Delsarte–Yudin bounds for 21 particles on the sphere S² with the flat-topped repulsion exp(−r³)

N = 21 classical particles lie on the unit sphere in ℝ³, and r is the chord between two. The energy E sums exp(−r³) over all 210 pairs, and E₀ is its minimum. Particles may coincide.

Bounds are rounded outwards (lower ones down, upper ones up). Gaps and the slack on the trial come from the printed bounds, and shares of the slack are rounded so that they add up.

Write exp(−r³) as f(t), with t = x·y = 1 − r²/2. The zonal polynomials of S² are P₁ = t, P₂ = (3t² − 1)/2, P₃ = (5t³ − 3t)/2, P₄ = (35t⁴ − 30t² + 3)/8, P₅ = (63t⁵ − 70t³ + 15t)/8, … By the addition theorem, each structure factor S_k = 1 + (2/21) Σ_pairs P_k(t) is a sum of squares. For h = Σ c_k P_k,
E = 220.5 c₀ − 10.5 h(1) + Σ_pairs (f − h) + 10.5 Σ_(k≥1) c_k S_k,
so E₀ ≥ 220.5 c₀ − 10.5 h(1) if h ≤ f and c₁, c₂, … ≥ 0. Numerically f = 0.226 + 0.454 P₁ + 0.325 P₂ + 0.0938 P₃ − 0.0271 P₄ − 0.0398 P₅ − 0.0197 P₆ + … The negative P₄ term rules out h = f.

Linear programs find h, and interval arithmetic proves h ≤ f. The dual optimum (uncertified) gives a particle w partners at each contact point t, and its first negative S_k shows the least degree worth trying next.
degree | t (w) with w ≥ 0.01 | f(t) | lower bound | next S_k ≤ −0.002 (k ≤ 30) | seconds
1 | −0.05 (20) | 0.048 | 10.0 | S₂ = −8.9 | 0.03
2 | −1 (5), 0.263 (15) | 0.0003, 0.167 | 26.41 | S₃ = −9.2 | 0.05
3 | −0.798 (5.9), 0.144 (12.1), 1 (2) | 0.001, 0.106, 1 | 34.366 | S₆ = −1.6 | 0.04
6 | −1 (0.53), −0.752 (5.7), 0.162 (11.8), 1 (1.9) | 0.0003, 0.001, 0.114, 1 | 34.422 | S₇ = −0.63 | 0.06
8 | −0.889 (2.5), −0.689 (3.8), 0.16 (11.8), 1 (1.9) | 0.001, 0.002, 0.113, 1 | 34.445 | S₂₀ = −0.49 | 0.06
20 | −0.897 (2), −0.811 (0.81), −0.683 (3.5), 0.16 (11.8), 1 (1.9) | 0.001, 0.001, 0.002, 0.113, 1 | 34.445 | – | 0.09

The best of 300 descents puts the particles on 8 sites, to within r = 0.02: 5 sites holding 3 and 3 sites holding 2. Between sites t runs from −0.907 to 0.405. Its S_k start 0.0034, 0.014, 0.12, 3.6, 6.9, 0.72. Its verified energy gives 34.445 ≤ E₀ ≤ 35.127. Random positions average 47.39, so the correlation energy (the amount that the upper bound saves) is 12.26. Relative to the correlation energy, the gap is 205% at degree 1, 71% at 2, 6.2% at 3, 5.8% at 6, 5.6% at 8 and 5.6% at 20.

A short certificate is exactly
h = 0.2031 + 0.413 P₁ + 0.293 P₂ + 0.09 P₃,
with h ≤ f proved on 16 subintervals. It has h(1) = 0.9991 against f(1) = 1, so E₀ ≥ 34.293. Its slack on the trial is 0.834. From unrounded values, the S_k supply 20.9% of that, including S₂ (5.3%) and S₃ (13.8%). The table shares out the rest, assigning the trial's pairs to the nearest local minimum of f − h.
t | P₁, P₂, P₃ | f | h | pairs | share of slack
−0.797 | −0.797, 0.453, −0.07 | 0.0011 | 0.0003 | 65 | 12.4%
0.146 | 0.146, −0.468, −0.211 | 0.1073 | 0.1073 | 127 | 64.7%
1 | 1, 1, 1 | 1.0000 | 0.9991 | 18 | 2.0%

The same h gives E₀ ≥ 0.10155N² − 0.49955N for every N.
N | lower | trial's sites × occupancy | upper
19 | 27.168 | 5×3 + 2×2 | 27.912
20 | 30.629 | 4×3 + 4×2 | 31.354
21 | 34.293 | 5×3 + 3×2 | 35.127
22 | 38.160 | 6×3 + 2×2 | 39.005
23 | 42.230 | 2×4 + 5×3 | 43.009

Must particles come close? If all pairs have r ≥ r₀, h ≤ f is only needed there, and degree 30 gives E ≥ 34.496 for r₀ = 0.05, E ≥ 34.656 for r₀ = 0.1 and E ≥ 35.248 for r₀ = 0.2. The last exceeds the upper bound, so every ground state has a pair with r < 0.2.